E⊗e Jahn–Teller model with spin–orbit splitting and split frequencies: seventh level of a sector

A doublet (σz = ±1, σ₊ = σ₋† = |↑⟩⟨↓|) couples to the two circular components a and b of an untruncated vibration. In units of a's quantum,
H = a†a + 2b†b + 0.5σz + 0.4(aσ₊ + a†σ₋) + 0.4(b†σ₊ + bσ₋).
Enclose the seventh-lowest eigenvalue E among the states that H connects to |0,1,↓⟩ (no quanta in a, one in b).

Bounds are rounded outwards (lower ones down, upper ones up). Gaps come from the printed numbers.

aσ₊ annihilates |0,1,↓⟩, and b†σ₊ and a†σ₋ alternately generate |0,1,↓⟩, |0,2,↑⟩, |1,2,↓⟩, |1,3,↑⟩, |2,3,↓⟩, …. In this chain d(n) = ⟨n|H|n⟩ and β(n) = ⟨n−1|H|n⟩², counting sites from 0.
|j,j+1,↓⟩: d(2j) = j + 2(j+1) − 0.5 = 3j + 1.5, β(2j) = 0.16j.
|j,j+2,↑⟩: d(2j+1) = j + 2(j+2) + 0.5 = 3j + 4.5, β(2j+1) = 0.16(j+2).
Thus d = 1.5, 4.5, 4.5, 7.5, 7.5, 10.5, 10.5, 13.5, … and β = 0, 0.32, 0.16, 0.48, 0.32, 0.64, 0.48, 0.8, ….

For any weight q > 0, a link can lower the energy by at most qψ(n)² + (β/q)ψ(n−1)², by a completed square. So H ≥ diag R, with R(n) = d(n) − q(n) − β(n+1)/q(n+1) and q(0) = 0. For the tail, q(2j) = 0.32j and q(2j+1) = 0.32(j+2) give
R(2j) = 3j + 1.5 − 0.32j − 0.5 = 2.68j + 1,
R(2j+1) = 3j + 4.5 − 0.32(j+2) − 0.5 = 2.68j + 3.36.
Beyond site 9, R(n) ≥ R(10) = 14.4 ≥ x = 11.144, so there the pivots of H − x, eliminated inwards by p(n) = d(n) − x − β(n+1)/p(n+1), are at least q(n). From q(10) = 1.6, rounding down:
p(9): 5.356 − 0.8/1.6 → 4.856
p(8): 2.356 − 0.96/4.856 → 2.158
p(7): 2.356 − 0.64/2.158 → 2.059
p(6): −0.644 − 0.8/2.059 → −1.033
p(5): −0.644 + 0.48/1.033 → −0.18
p(4): −3.644 + 0.64/0.18 → −0.089
p(3): −3.644 + 0.32/0.089 → −0.049
p(2): −6.644 + 0.48/0.049 → 3.151
p(1): −6.644 − 0.16/3.151 → −6.695
p(0): −9.644 + 0.32/6.695 → −9.597
With six negative pivots, Sylvester's law of inertia allows at most six levels below x, so E ≥ 11.144.

Cutting the chain after site 9 can only raise each level (Ritz). At x = 11.146, rounding up:
p(9): 5.354 → 5.354
p(8): 2.354 − 0.96/5.354 → 2.175
p(7): 2.354 − 0.64/2.175 → 2.06
p(6): −0.646 − 0.8/2.06 → −1.034
p(5): −0.646 + 0.48/1.034 → −0.181
p(4): −3.646 + 0.64/0.181 → −0.11
p(3): −3.646 + 0.32/0.11 → −0.736
p(2): −6.646 + 0.48/0.736 → −5.993
p(1): −6.646 + 0.16/5.993 → −6.619
p(0): −9.646 + 0.32/6.619 → −9.597
Seven are negative, so E < 11.146.

Likewise, with more digits and enough sites to converge, for levels 1 to 8:
level | uncoupled | lower | upper
1 | 1.5 | 1.3951 | 1.3952
2 | 4.5 | 4.0684 | 4.0685
3 | 4.5 | 4.8762 | 4.8763
4 | 7.5 | 6.9112 | 6.9113
5 | 7.5 | 8.0309 | 8.0310
6 | 10.5 | 9.7946 | 9.7947
7 | 10.5 | 11.1447 | 11.1448
8 | 13.5 | 12.7008 | 12.7009
Levels 2 and 3 stay at least 0.807 apart.

Levels 6 to 8 have the mean spacing D ≈ 1.45. Each row is a separate certificate, whose pivots keep more digits than the worked ones.
last site kept | lower (pivots) | upper (chain cut there) | gap/D | time
6 | 11.11 | 11.29 | 0.12 | 4 ms
7 | 11.132 | 11.159 | 0.019 | 4 ms
8 | 11.1420 | 11.1460 | 0.0028 | 3 ms
9 | 11.14460 | 11.14475 | 1.0e-4 | 3 ms
10 | 11.1447007 | 11.1447047 | 2.8e-6 | 3 ms
11 | 11.144703607 | 11.144703672 | 4.5e-8 | 3 ms

The uncertified eigenvector's largest weights are 62.6% on |2,4,↑⟩, 28.1% on |3,4,↓⟩ and 5.3% on |3,5,↑⟩, with ⟨a†a⟩ ≈ 2.35, ⟨b†b⟩ ≈ 4.03 and ⟨σz⟩ ≈ 0.359.